A moment bootstrap for the Kondo lattice model on the honeycomb lattice at n = 1

Spin-½ electrons move on an infinite two-dimensional lattice with sites A and B in each cell. Each site i also has a localized spin ½, labelled i′. Each cell's bonds, with the far end's cell offset in brackets, are A–B, B–A(1,0), B–A(0,1). Each site has three bonds.

  H = −Σ_bonds t T_ij + Σ_sites J_K S_i·S_i′,

with T_ij = Σ_σ (c†_iσ c_jσ + h.c.), q_i = n_i − 1 and S_i the spin at i. Here t = 1 and J_K = 2. There is n = 1 electron per site, and e is the ground-state energy per site. Which families of operators raise the lower bound on e most?

Bounds on e are rounded outwards (lower ones down, upper ones up). Gaps and percentages come from the rounded bounds.

For any operators O_a, the matrix ⟨O_a† O_b⟩ is positive semidefinite. The expectation values (moments) of a ground state averaged over the symmetries of H, particle–hole included, obey this. So the least energy of all symmetric moments that do, and that have the given density, is a lower bound, which a sum of squares certifies. Sites are named by position, so B10 is site B of cell (1,0). The equation of motion
  [c↑(A11), H] = −[c↑(B01) + c↑(B10) + c↑(B11)] + (S(A11′)·σ c(A11))↑
suggests which O to try, with σ the Pauli matrices.

Positive density matrices on single bonds, kept throughout, give e ≥ −3.1772. At that optimum the amplitudes g = ⟨c†_i↑ c_j↑⟩ around the unprimed orbital of a site have Σg² = 3 × 0.46065² ≈ 0.637, above Pauli's limit ⟨n↑⟩(1 − ⟨n↑⟩) = 0.500 × 0.500 ≈ 0.250. Operators are taken from windows: those of radius 0 to 3, counted in bonds, around the site A00 hold 1, 4, 10 and 19 sites. Taking as O every c_i and c†_i in the largest window gives −2.7365. That optimum has Σg² = 3 × 0.267² ≈ 0.214. The orbital is empty, spin up, spin down or doubly occupied with probabilities 0.0936, 0.4064, 0.4064 and 0.0936, for which Cauchy–Schwarz allows 0.4064(√0.0936 + √0.0936)² ≈ 0.152, so no state has these moments. Adding b_iσ = (2n_i,−σ − 1)c_iσ and S_i′ c_i gives −2.0943. With windows of radius 0, 1, 2 and 3 this bound is −3.1772, −2.1365, −2.1011 and −2.0943.

Upper bounds come from trial states. Uncorrelated sites, filled at random so as to minimize just the on-site terms, have energy −1.5. A Fermi sea among frozen local spins (hardly any net spin) gives e ≤ −1.6715. Separate strips holding 13/15 of the bonds, in matrix-product states of bond dimension 120, give e ≤ −1.9367. A gap is the distance from a lower bound to −1.9367, relative to the energy −1.5 + 1.9367 = 0.4367 gained over the uncorrelated sites.

Each round now tries every remaining family and keeps the best. One-site operators fill the window of radius 3, and the others that of radius 2, which has 9 bonds. Here a pair i, j is a bond; l is two bonds from i. Adjoints and all spin components are included, and an index may be primed. The 3-site ρ is the density matrix of the sites A00 B00 A01. A ground state also has ⟨[H, O]⟩ = 0, which is tried for number-conserving O of low degree whose equation needs no new moments. Each entry is the rise of the rounded lower bound, in percent of the distance 0.1576 from −2.0943 to the upper bound, and 0 stands for anything under 0.05.
family | new moments at first | round 1 | round 2 | round 3 | round 4 | round 5
{n_i, n_i², S_i S_i′, S_i, c†_i c_j} | 147 | 0 | 0.4 | 0.3 | 0.4 | 0.7
{c_i c_i, c_i c_j} | 22 | 0 | 0 | 0 | 0 | 0
q_i c_j | 40 | 0 | 1.4 | 0.6 | 0.6 | 0.4
S_i c_j | 143 | 20.1 | kept | kept | kept | kept
c†_i c_j c_j | 40 | 0 | 1.3 | 0.2 | 0.3 | 0.6
S_i b_j | 143 | 7.2 | 4.2 | 2.4 | kept | kept
q_i b_j | 40 | 0 | 0.3 | 0 | 0.1 | 0
c_i c_l | 34 | 0 | 0 | 0 | 0 | 0
q_i c_l | 74 | 0 | 0 | 0 | 0.1 | 0.1
S_i c_l | 286 | 1.3 | 10.4 | kept | kept | kept
3-site ρ | 387 | 1.6 | 4.4 | 2.1 | 2.3 | kept
⟨[H, O]⟩ = 0 | 0 | 0 | 0.1 | 0.1 | 0.1 | 0
Once S_i c_j is in, the gain from S_i c_l grows from 1.3% to 10.4%. Once S_i c_j is in, the gain from 3-site ρ grows from 1.6% to 4.4%.

In the ladder each row adds to those above it. The last columns are some uncertified means at one optimum. Sums and limits use their unrounded values.
added | moments | largest matrix | seconds for this solve alone | lower bound | gap | S_i·S_i′ | T_ij | Σg² | its Cauchy–Schwarz limit
bonds only | 25 | 10 | <0.1 | −3.1772 | 284% | −0.207 | 1.843 | 0.637 | 0.246
c_i | 30 | 19 | <0.1 | −2.7365 | 183% | −0.567 | 1.068 | 0.214 | 0.152
{b_i, S_i′ c_i} | 64 | 57 | <0.1 | −2.0943 | 36% | −0.511 | 0.715 | 0.096 | 0.163
S_i c_j | 207 | 93 | 0.3 | −2.0627 | 29% | −0.475 | 0.741 | 0.103 | 0.191
S_i c_l | 617 | 153 | 2 | −2.0463 | 25% | −0.481 | 0.723 | 0.098 | 0.189
S_i b_j | 1011 | 189 | 5 | −2.0425 | 24% | −0.478 | 0.724 | 0.098 | 0.192
3-site ρ | 1354 | 189 | 10 | −2.0389 | 23% | −0.482 | 0.716 | 0.096 | 0.191
{n_i, n_i², S_i S_i′, S_i, c†_i c_j} | 1473 | 189 | 11 | −2.0378 | 23% | −0.482 | 0.716 | 0.096 | 0.191
all the others at once | 2146 | 273 | 21 | −2.0352 | 23% | −0.481 | 0.716 | 0.096 | 0.192
A spin with three neighbours has Σ_j S_i·S_j ≥ −1.25. In the row 'bonds only', the unprimed orbital of a site holds a spin with probability 0.566, which allows −0.708, yet the sum is −1.040. The later rows respect this to 0.01 on that orbital.

From the bound −2.0378 after round 5, leaving out {b_i, S_i′ c_i} costs 0.1350; c_i costs 0.0664; S_i c_j costs 0.0301; S_i c_l costs 0.0118; S_i b_j costs 0.0043; 3-site ρ costs 0.0040; {n_i, n_i², S_i S_i′, S_i, c†_i c_j} costs 0.0011.

The gap 0.0985 of the best bound splits among the terms of H by the difference of their uncertified means:
term | coefficient per site | mean in the bound | in the best trial state | part of the gap
S_i·S_i′ | 2 | −0.4808 | −0.5485 | −0.135
T_ij | −1.5 | 0.7157 | 0.5598 | 0.234

Result: −2.0352 ≤ e ≤ −1.9367, a gap of 23%. The best mean-field energy found, −1.6715, is too high by 0.2652 to 0.3637.